How much charge puts SiF²²⁺'s 1sσ level at −200?

An electron in ℝ³ has H = −½Δ − λ(14/r_A + 9/r_B) in atomic units, with A and B fixed 0.1 apart. 1sσ is the lowest level with axial angular momentum 0. We enclose the coupling λ at which its energy is −200.

Bounds are rounded outwards (lower ones down, upper ones up), and the denominator ⟨P·WP⟩ is rounded down. Gaps come from the printed bounds.

Put ξ = (r_A+r_B)/0.1, η = (r_B−r_A)/0.1 and ψ = e^(−ξ)P(ξ,η). Times 2r_Ar_B, the equation becomes LP = λWP, with W = 2.3ξ + 0.5η ≥ 1.8 and
LP = −(ξ²−1)(P_ξξ − 2P_ξ) − 2ξ(P_ξ − P) − (1−η²)(P_ηη − P) + 2ηP_η.
L is symmetric for the weight e^(−2ξ), under which ξ and η are independent, with ⟨ξ⟩ = 3/2, ⟨ξ²⟩ = 5/2, ⟨ξ³⟩ = 19/4, ⟨ξ⁴⟩ = 21/2, ⟨η²⟩ = 1/3, ⟨η⁴⟩ = 1/5, ⟨η⁶⟩ = 1/7 and ⟨η⁸⟩ = 1/9.

λ is the lowest eigenvalue of this problem, and Temple's bound needs a floor ρ under the second. The values of 1/λ are the eigenvalues of the attraction relative to −½Δ + 200. For one charge Z they are (1/20)Z times 1 (once), 1/2, 1/3, …, from hydrogen's levels at m = 0. By Weyl's inequality, the sum's second is at most A's second plus B's first. So 1/λ₂ ≤ (7/10)(1/2) + (9/20)(1), and ρ = 5/4 will do. Adding the two top ones already gives λ ≥ 20/23.

L acts as
L(1) = 1 + 2ξ − η²,
L(η²) = −2 + 7η² + 2ξη² − η⁴,
L(η) = 3η + 2ξη − η³,
L(ξ) = −2 − ξ + 4ξ² − ξη²,
so P = 12 + ξ + 4η + 3η² has LP = 4 + 23ξ + 12η + 4ξ² + 8ξη + 9η² + 5ξη² − 4η³ − 3η⁴ and WP = 27.6ξ + 6η + 2.3ξ² + 9.7ξη + 2η² + 6.9ξη² + 1.5η³.
Then ⟨P·LP⟩/⟨P·WP⟩ ≈ 816.9810/785.0350, the mean, is between 1.04069 and 1.0407, so λ ≤ 1.0407. The residual f = LP − 1.04WP is
4 − 5.704ξ + 5.76η + 1.608ξ² − 2.088ξη + 6.92η² − 2.176ξη² − 5.56η³ − 3η⁴.
Averaged over η, f² is about 36.964 − 78.437ξ + 61.563ξ² − 20.677ξ³ + 2.5857ξ⁴, and its exact coefficients give ⟨f²⟩ ≤ 2.16. The variance is at most ⟨f²/W⟩/⟨P·WP⟩, and W ≥ 1.8 puts that under 2.16/(1.8×785.0350) ≤ 0.00153. Temple's bound, mean − variance/(ρ − mean), is λ ≥ 1.04069 − 0.00153/(5/4 − 1.0407) ≥ 1.0333.

Goerisch's device recovers what W ≥ 1.8 wastes: for any polynomial w, ⟨f²/W⟩ ≤ 2⟨fw⟩ − ⟨Ww²⟩ + ⟨(f−Ww)²⟩/1.8. From 1.20 at w = 0, the best w of degrees (0,1) in ξ and η gives 1.07 (λ ≥ 1.03417), (1,2) gives 0.895 (λ ≥ 1.03524), (1,4) gives 0.712 (λ ≥ 1.03635), (2,6) gives 0.577 (λ ≥ 1.03717) and (4,8) gives 0.542 (λ ≥ 1.03739).

At w = 0, dropping any term but the 12 from 12 + ξ + 4η + 3η² leaves [0.953, 1.046] without 3η², [0.964, 1.057] without 4η and [1.007, 1.043] without ξ.

Lehmann's method maximizes Temple's bound over all P of given degrees in ξ and η, still with ρ = 5/4. The small w has the same degrees as P, and the large w, which the gap refers to, one more in ξ and two more in η. Each row raises whichever degree turns out to help more.
degrees | λ ≥ (small w) | λ ≥ (large w) | λ ≤ | gap/λ | time
(0,0) | 0.877 | 0.956 | 1.063 | 10% | 1 ms
(0,1) | 0.935 | 0.982 | 1.048 | 6.3% | 2 ms
(0,2) | 1.015 | 1.027 | 1.043 | 1.5% | 3 ms
(1,2) | 1.0363 | 1.0381 | 1.0405 | 0.23% | 7 ms
(1,3) | 1.0386 | 1.0393 | 1.0404 | 0.11% | 10 ms
(2,3) | 1.03994 | 1.04011 | 1.04033 | 0.021% | 20 ms
(2,4) | 1.04012 | 1.04021 | 1.04033 | 0.012% | 40 ms
(3,4) | 1.040287 | 1.040301 | 1.040322 | 0.0020% | 60 ms
(4,4) | 1.0403126 | 1.0403159 | 1.0403207 | 0.00046% | 0.1 s

By scaling, charges 14 and 9 at the distance 0.1λ have the energy (−200)/λ². By the virial theorem, distance times energy falls as they part, so SiF²²⁺ at 0.1 has 1sσ above (−200)/1.040315 ≥ −192.3.